A strict-correlation bound on the ground state of five electrons hopping on 11 sites of a square lattice

A finite lattice model has five spin-polarized electrons, at most one per site. The sites are A (3,0), B (1,1), C (2,1), D (3,1), E (0,2), F (1,2), G (2,2), H (1,3), J (2,3), K (2,4), L (2,5):

        A
    B C D
  E F G
    H J
      K
      L

The softened Coulomb pair energy 300/√(r² + 4) is rounded to w = 134, 122, 106, 100, 87, 83, 80, 73, 67, 65, 55 at squared distances r² = 1, 2, 4, 5, 8, 9, 10, 13, 16, 17, 26. A trap 40r² around G gives the rounded site energies v = A 200, B 80, C 40, D 80, E 160, F 40, G 0, H 80, J 40, K 160, L 360. With n_i counting the particles on site i, the Hamiltonian is Ĥ = T + Σ v_i n_i + W, where W is the total repulsion and T hops with amplitude −t = −20 along the bonds AD, BC, BF, CD, CG, EF, FG, FH, GJ, HJ, JK, KL. E₀ is its lowest eigenvalue.

Bounds are rounded outwards (lower ones down, upper ones up). Gaps come from the printed numbers.

The pair energies are
    B   C   D   E   F   G   H   J   K   L
A 100 122 134  73  87 100  73  80  65  55
B     134 106 122 134 122 106 100  80  65
C         134 100 122 134 100 106  83  67
D              80 100 122  87 100  80  65
E                 134 106 122 100  87  73
F                     134 134 122 100  80
G                         122 134 106  83
H                             134 122 100
J                                 134 106
K                                     134

Upper bounds. Without hopping, the best configuration (list of occupied sites) is CDFGJ, with repulsion 134 + 122 + 134 + 106 + 100 + 122 + 100 + 134 + 122 + 134 = 1208 and site energy 200, so E₀ ≤ 1408. A trial vector from diagonalizing 462 states gives E₀ ≤ 1332.70, with ⟨n⟩ = A 0.08, B 0.59, C 0.53, D 0.87, E 0.07, F 0.61, G 0.89, H 0.42, J 0.74, K 0.19, L 0.003 (rounding makes them total 4.99). Gaps are relative to the 75.30 that hopping gains.

Lower bounds. For any potential u, Ĥ = (T + Σ (v_i + u_i) n_i) + (W − Σ u_i n_i). The first part describes free fermions, and is at least the sum of its lowest filled levels, which are rounded down here. The second is classical, and is at least its minimum over the 462 configurations.
1. Take u = 0. The filled levels sum to −23.76 + 26.74 + 31.30 + 42.03 + 79.92 = 156.23. The classical minimum is 846, at ADEKL. So E₀ ≥ 1002.23 (gap 439%).
2. Take u = −v, which leaves bare hopping. The filled levels sum to −52.59 − 32.37 − 26.51 − 12.37 − 11.48 = −135.32. The classical minimum is 1208 + 200 = 1408, at CDFGJ. So E₀ ≥ 1272.68 (gap 80%).
3. Take the mean field of the trial occupations, Σ_{j≠i} w_ij ⟨n_j⟩, rounded and shifted: u = (82, 96, 134, 37, 110, 124, 109, 111, 83, 70, 0). The filled levels sum to 83.53 + 108.56 + 126.23 + 147.57 + 168.14 = 634.03. The classical minimum is 947 − 507 = 440, at ACEHK. So E₀ ≥ 1074.03 (gap 344%).
4. Maximize over u, which is Kohn–Sham theory with the strictly correlated functional, and round: u = (59, 151, 182, 123, 94, 183, 208, 142, 164, 74, 0). The filled levels sum to 163.80 + 184.22 + 197.82 + 210.24 + 224.01 = 980.09. The classical minimum is 1141 − 796 = 345, at ACFGJ (tied with 9 others). So E₀ ≥ 1325.09 (gap 10%).

Before u is rounded, mixtures of the free ground states and of the classical minima share one density, A 0.09, B 0.60, C 0.51, D 0.84, E 0.07, F 0.57, G 0.84, H 0.48, J 0.69, K 0.30, L 0.01 (uncertified). The determinant of the filled levels is itself a trial state, with energy at most 1335.9. The gap of 7.61 has two sources: the trial vector lies 1.61 above step 4's sum of levels and 6.00 above its classical minimum. Eight of the vector's likeliest configurations are
configuration | repulsion W | Σu | W − Σu above its minimum | probability
BDFGJ | 1174 | 829 | 0 | 0.159
CDFGJ | 1208 | 860 | 3 | 0.147
BDGHJ | 1133 | 788 | 0 | 0.113
CDGHJ | 1173 | 819 | 9 | 0.069
CDFGK | 1115 | 770 | 0 | 0.039
BDFGK | 1084 | 739 | 0 | 0.038
CDFGH | 1189 | 838 | 6 | 0.030
BDGHK | 1053 | 698 | 10 | 0.029

Changing the hopping, with u optimized anew and each gap relative to that hopping's gain:
t | E₀ ≥, with u = 0 | E₀ ≥, best u | E₀ ≤ | gap
3 | 1044.7 | 1401.88 | 1403.56 | 38%
8 | 1037.4 | 1383.49 | 1386.90 | 16%
20 | 1002.2 | 1325.09 | 1332.70 | 10%
30 | 962.6 | 1270.42 | 1280.30 | 7.7%
80 | 713.0 | 969.69 | 983.70 | 3.3%
300 | −652.8 | −484.27 | −468.68 | 0.83%